Thermal correlation of the spin-½ XY antiferromagnet in a field on the sawtooth chain at T = 5

The infinite sawtooth chain has sites A and B in each cell (x). With a bare letter meaning cell 0, the bonds of type 1 are the translates of A–B and A–B(−1); those of type 2 are the translates of A–A(1). Each site has Pauli matrices X, Y, Z, and H is the sum of XᵢXⱼ + YᵢYⱼ over bonds of type 1, (1/2) XᵢXⱼ + (1/2) YᵢYⱼ over bonds of type 2 and −2 Zᵢ over sites. Bound ⟨X₁X₂⟩, where spin 1 is on A and spin 2 is on B, in any equilibrium state at temperature T = 5 that has all of H's symmetries.

Bounds are rounded outwards (lower ones down, upper ones up), unless marked "about". Gaps come from the printed numbers.

In equilibrium no local operator a can lower the free energy, which gives the energy–entropy balance ⟨a†[H,a]⟩/T ≥ ⟨a†a⟩ ln(⟨a†a⟩/⟨aa†⟩). The right side is convex, and so at least its tangent (1 + t)⟨a†a⟩ − c⟨aa†⟩ whenever c ≥ eᵗ.

Number the nearby sites 3 = B(−1), 4 = A(1), 5 = A(−1). Then [H, X₁] = −2iZ₁Y₂ − 2iZ₁Y₃ − iZ₁Y₄ − iZ₁Y₅ − 4iY₁ and [H, Z₁] = −2iY₁X₂ + 2iX₁Y₂ − 2iY₁X₃ + 2iX₁Y₃ − iY₁X₄ − iY₁X₅ + iX₁Y₄ + iX₁Y₅, and so on. Symmetry, with complex conjugation, reduces the averages needed below to m₁ = ⟨X₁X₂⟩, m₂ = ⟨Z₁Z₂⟩, m₃ = ⟨X₁X₄⟩, m₄ = ⟨X₂X₃⟩ and m₅ = ⟨X₂X₅⟩. Each inequality is scaled to whole numbers.

For a lower bound:
a = X₂ − X₁Z₂ − iY₁ + iZ₁Y₂ has ⟨a†a⟩ = 4 − 4m₂, ⟨aa†⟩ = 4 + 4m₂ and ⟨a†[H,a]⟩ = −8m₃, and with t = 1/8, c = 17/15 gives 1 + 271m₂ − 48m₃ ≥ 0.
a = Z₂ − iX₁Y₂ + iY₁X₂ − Z₁ has ⟨a†a⟩ = 4 − 8m₁ − 4m₂, ⟨aa†⟩ = 4 + 8m₁ − 4m₂ and ⟨a†[H,a]⟩ = 16 − 44m₁ − 16m₂ + 8m₄ + 4m₅, and with t = 3/2, c = 9/2 gives 14 + 59m₁ − 14m₂ + 2m₄ + m₅ ≥ 0.
Added with weights 1, 19, these make 267 + 1121m₁ + 5m₂ − 48m₃ + 38m₄ + 19m₅ ≥ 0. As no m exceeds 1 in size, m₁ ≥ −377/1121, about −0.336.

For an upper bound:
a = Z₂ has ⟨a†a⟩ = 1, ⟨aa†⟩ = 1 and ⟨a†[H,a]⟩ = −8m₁, and with t = 0, c = 1 gives −m₁ ≥ 0.
So m₁ ≤ 0.

Imposing this for every a on k connected sites, at 12 equally spaced t up to ±1.375, with stationarity and positive density matrices on k + 1 sites, is a semidefinite program. Gaps are relative to the size of a 14-site cluster's uncertified −0.15.
k | shapes of k sites | unknown averages | m₁ ≥ | m₁ ≤ | gap | time
1 | 2 | 6 | −1.000 | 0.003 | 669% | 0.2 s
2 | 2 | 25 | −0.231 | −0.093 | 92% | 0.3 s
3 | 4 | 106 | −0.178 | −0.125 | 35% | 6 s

At k = 3, the range is [−0.658, 0.664] without the balance inequalities, [−0.274, −0.119] with only the negative t, [−0.183, −0.100] with only the positive t, and [−0.179, −0.122] with four t up to ±1.125. Leaving out stationarity changes neither end by as much as 0.001. At other temperatures, with the t spaced to suit, it is [−0.051, −0.045] at T = 20, [−0.099, −0.081] at T = 10, [−0.248, −0.145] at T = 5/2 and [−0.224, −0.120] at T = 5/4.